Random springs in a harmonic body-centred cubic lattice: the zero-point energy

Atoms of mass 1 on the infinite body-centred cubic lattice have one displacement x each. A site has 8 neighbours. A bond costs ½K(x_i − x_j)², with K = 1. Independently, with probability 2/3, each bond has its stiffness multiplied by 1/4.
Bound the quantum ground-state energy per atom, e, with ħ = 1.

Bounds and ranges, including those in percent, are rounded outwards (lower ends down, upper ends up). Gaps and other percentages come from the printed bounds.

Let ξ = 1 or 1/4 be the factor on a bond's stiffness, so that ξ_k = ⟨ξᵏ⟩ = 1/2, 3/8, 11/32, 43/128, 171/512. With D the force-constant matrix in mass-weighted coordinates, e = ½ tr √D per atom. This is 1.38730 to 1.38735 if every ξ = 1, and 0.69365 to 0.69368 if every ξ = 1/4. It is jointly concave in the ξ's and, as a trace norm, jointly convex in their square roots. By Jensen's inequality, the uniform crystal with ξ = 1/2 gives e ≤ 0.9811, and that with ξ = 4/9 = ⟨√ξ⟩² gives e ≥ 0.9248. The latter is also the energy of two pure domains, up to rounding.

At most μ₀ = 1 mode per atom can have ω > 0. The moments μ_k = tr Dᵏ per atom are sums over closed walks on the springs. Staying on one has the weight K(1/m_i + 1/m_j), and stepping to another at the same atom ±K/m. Using one bond j times brings a factor ξ_j:
μ₁ = 8ξ₁ = 4
μ₂ = 16ξ₂ + 56ξ₁² = 20
μ₃ = 32ξ₃ + 336ξ₁ξ₂ + 336ξ₁³ = 116
μ₄ = 64ξ₄ + 896ξ₁ξ₃ + 504ξ₂² + 4144ξ₁²ξ₂ + 1776ξ₁⁴ = 5967/8
μ₅ = 128ξ₅ + 2240ξ₁ξ₄ + 2800ξ₂ξ₃ + 14000ξ₁²ξ₃ + 15680ξ₁ξ₂² + 37920ξ₁³ξ₂ + 9600ξ₁⁵ = 82609/16

Now 2e sums ω over the modes, and μ_k sums ω²ᵏ. By Hölder's inequality, e ≤ ½√(μ₀μ₁) ≤ 1.0000 and e ≥ ½√(μ₁³/μ₂) ≥ 0.8944. Polynomials that are nonnegative for ω ≥ 0 and have no odd power beyond ω, summed over the modes, do better:
(ω − 1.5)²(ω − 2.5)²(ω² + 8ω + 19.75) = ω⁶ − 20.75ω⁴ + 238.1875ω² − 480ω + 277.734375 ≥ 0, so 960e ≤ 277.734375μ₀ + 238.1875μ₁ − 20.75μ₂ + μ₃, or e ≤ 0.9703.
ω(ω − 2)²(ω − 2.5)²(404ω³ + 3636ω² + 11821ω + 14580) = 404ω⁸ − 8682ω⁶ + 72845.25ω⁴ − 360575ω² + 364500ω ≥ 0, so 729000e ≥ 360575μ₁ − 72845.25μ₂ + 8682μ₃ − 404μ₄, or e ≥ 0.9481.

Such polynomials with n double roots need the moments up to μ_2n, and the best roots are Gauss nodes. The moments are exact, from an expansion in the fluctuations of ξ with the listed number of terms.
n | μ_2n/μ_(2n−1) | terms | e ≥ | e ≤ | gap/upper bound | seconds from n − 1 to n
2 | 6.43 | 471 | 0.9512 | 0.9702 | 2.0% | 0.003
3 | 7.31 | 8127 | 0.9613 | 0.9671 | 0.60% | 0.02
4 | 7.87 | 136135 | 0.96393 | 0.96634 | 0.25% | 0.4
5 | 8.26 | 2242047 | 0.96490 | 0.96608 | 0.12% | 14
In all, 0.96490 ≤ e ≤ 0.96608.

The random mixture lies 4.3% to 4.5% above two pure domains. At other probabilities, with n = 4:
probability | μ₁ | μ₂ | e ≥ | e ≤ | excess over domains
0.1 | 7.4 | 62.415 | 1.33013 | 1.33203 | 0.9% to 1.1%
0.25 | 6.5 | 49.21875 | 1.24224 | 1.24428 | 2.3% to 2.6%
0.5 | 5 | 30.375 | 1.08220 | 1.08447 | 4.0% to 4.3%
0.75 | 3.5 | 15.46875 | 0.90070 | 0.90311 | 3.8% to 4.2%
0.9 | 2.6 | 8.415 | 0.77924 | 0.78135 | 2.1% to 2.5%